Stability against breakup of charges (−1, −1, −1, −1, +4) of masses (10, 5, 5, 3, 1) in a plane

Five point charges move in a continuous plane, with H = Σ pᵢ²/2mᵢ + Σᵢ<ⱼ qᵢqⱼ/rᵢⱼ and ħ = 1. Particles 1 to 5 have charges −1, −1, −1, −1, +4 and masses 10, 5, 5, 3, 1. E is the bottom of the spectrum, at zero total momentum, with identical particles symmetric in space. Labels such as 15 name groups of particles. Is there a bound state, and by how much?

All bounds are rounded outwards (lower ones down, upper ones up). Percentages come from the printed numbers and, except the first trial function's, are rounded down.

By the HVZ theorem the continuum starts at the lowest breakup into two fragments. A trial energy proves binding only against lower bounds on those. A fragment with no attraction counts as 0, and a pair with attraction −g/r and ν = 1/mᵢ + 1/mⱼ has −2g²/ν. Triples are bounded below by a verified local energy (Barta) or by their pairs, and quadruples by a splitting into triples. Upper bounds come from Gaussians or from their own breakups. Rounded outwards:
15: g = 4, ν = 1.1, energy [−29.091, −29.090]
25, 35: g = 4, ν = 1.2, energy [−26.667, −26.666]
45: g = 4, ν = 4/3, energy −24
125, 135: [−56.539, −56.286], at least 93% below its pair 15
145: [−52.405, −52.208], at least 79% below its pair 15
235: [−52.801, −52.608], at least 97% below its pair 25
245, 345: [−49.078, −48.921], at least 83% below its pair 25
1235: [−80.804, −75.647]
1245, 1345: [−76.201, −71.829]
2345: [−71.875, −68.060]

The breakups, up to symmetry, are:
fragments | their charges | energy
1235 + 4 | +1, −1 | [−80.804, −75.647]
1245 + 3 | +1, −1 | [−76.201, −71.829]
2345 + 1 | +1, −1 | [−71.875, −68.060]
125 + 34 | +2, −2 | [−56.539, −56.286]
235 + 14 | +2, −2 | [−52.801, −52.608]
145 + 23 | +2, −2 | [−52.405, −52.208]
245 + 13 | +2, −2 | [−49.078, −48.921]
234 + 15 | −3, +3 | [−29.091, −29.090]
124 + 35 | −3, +3 | [−26.667, −26.666]
123 + 45 | −3, +3 | −24
1234 + 5 | −4, +4 | 0
The threshold is in [−80.804, −75.647]. If the lowest breakup has oppositely charged fragments, their 1/r tail binds them. Here every breakup is of that type. So the system is bound whatever a trial function gives.

A first trial function is exp(−Σ aᵢⱼrᵢⱼ²), with a₁₅ = 15, a₂₅ = a₃₅ = 10, a₄₅ = 3.4 and the rest zero. Its kinetic energy is Σaν ≈ (15 × 1.1 + 2 × 10 × 1.2 + 3.4 × 4/3) ≈ 45.0. Each ⟨1/r⟩ is √(2π/Ω), where Ω is the pair's resistance in a network of conductances aᵢⱼ: Ω₁₂ = Ω₁₃ = 0.1667, Ω₁₄ = 0.3608, Ω₁₅ = 0.06667, Ω₂₃ = 0.2000, Ω₂₄ = Ω₃₄ = 0.3941, Ω₂₅ = Ω₃₅ = 0.1000, Ω₄₅ = 0.2941. The potential energy is 2 × 6.139 + 4.173 − 4 × 9.708 + 5.605 + 2 × 3.993 − 8 × 7.927 − 4 × 4.622 ≈ −90.7. The total, about −45.7, is 43% short of −80.804.

Sums of such Gaussians, symmetrized and with every aᵢⱼ locally optimized as a random search adds terms, under a growing cap on their widths, give in ball arithmetic the upper bounds U. Margins are relative, and rounded down.
Gaussians | U | margin below −80.804 | below −75.647 (no proof) | seconds
1 | −65.7 | −18.7% | −13.2% | 0.02
4 | −78.5 | −2.86% | 3.77% | 0.08
12 | −82.2 | 1.72% | 8.66% | 0.4
35 | −83.340 | 3.13% | 10.1% | 1.2
100 | −83.560 | 3.41% | 10.4% | 3.7
300 | −83.596 | 3.45% | 10.5% | 21

U first passes −80.804 with 12 Gaussians. The system is bound, by at least 2.79. A separate splitting of H into triples gives E ≥ −96.75, so the binding energy is at most 21.2.

In the last trial state (⟨1/r⟩ is rounded so as to raise the energy, and ⟨r⟩ is uncertified):
pairs | qᵢqⱼ | ⟨1/r⟩ | ⟨r⟩ | ⟨r⟩ of the pair alone
12, 13 | +1 | 10.747 | 0.147 | –
14 | +1 | 8.8111 | 0.186 | –
15 | −4 | 16.352 | 0.116 | 0.138
23 | +1 | 9.4665 | 0.168 | –
24, 34 | +1 | 7.9246 | 0.205 | –
25, 35 | −4 | 14.070 | 0.136 | 0.150
45 | −4 | 11.208 | 0.176 | 0.167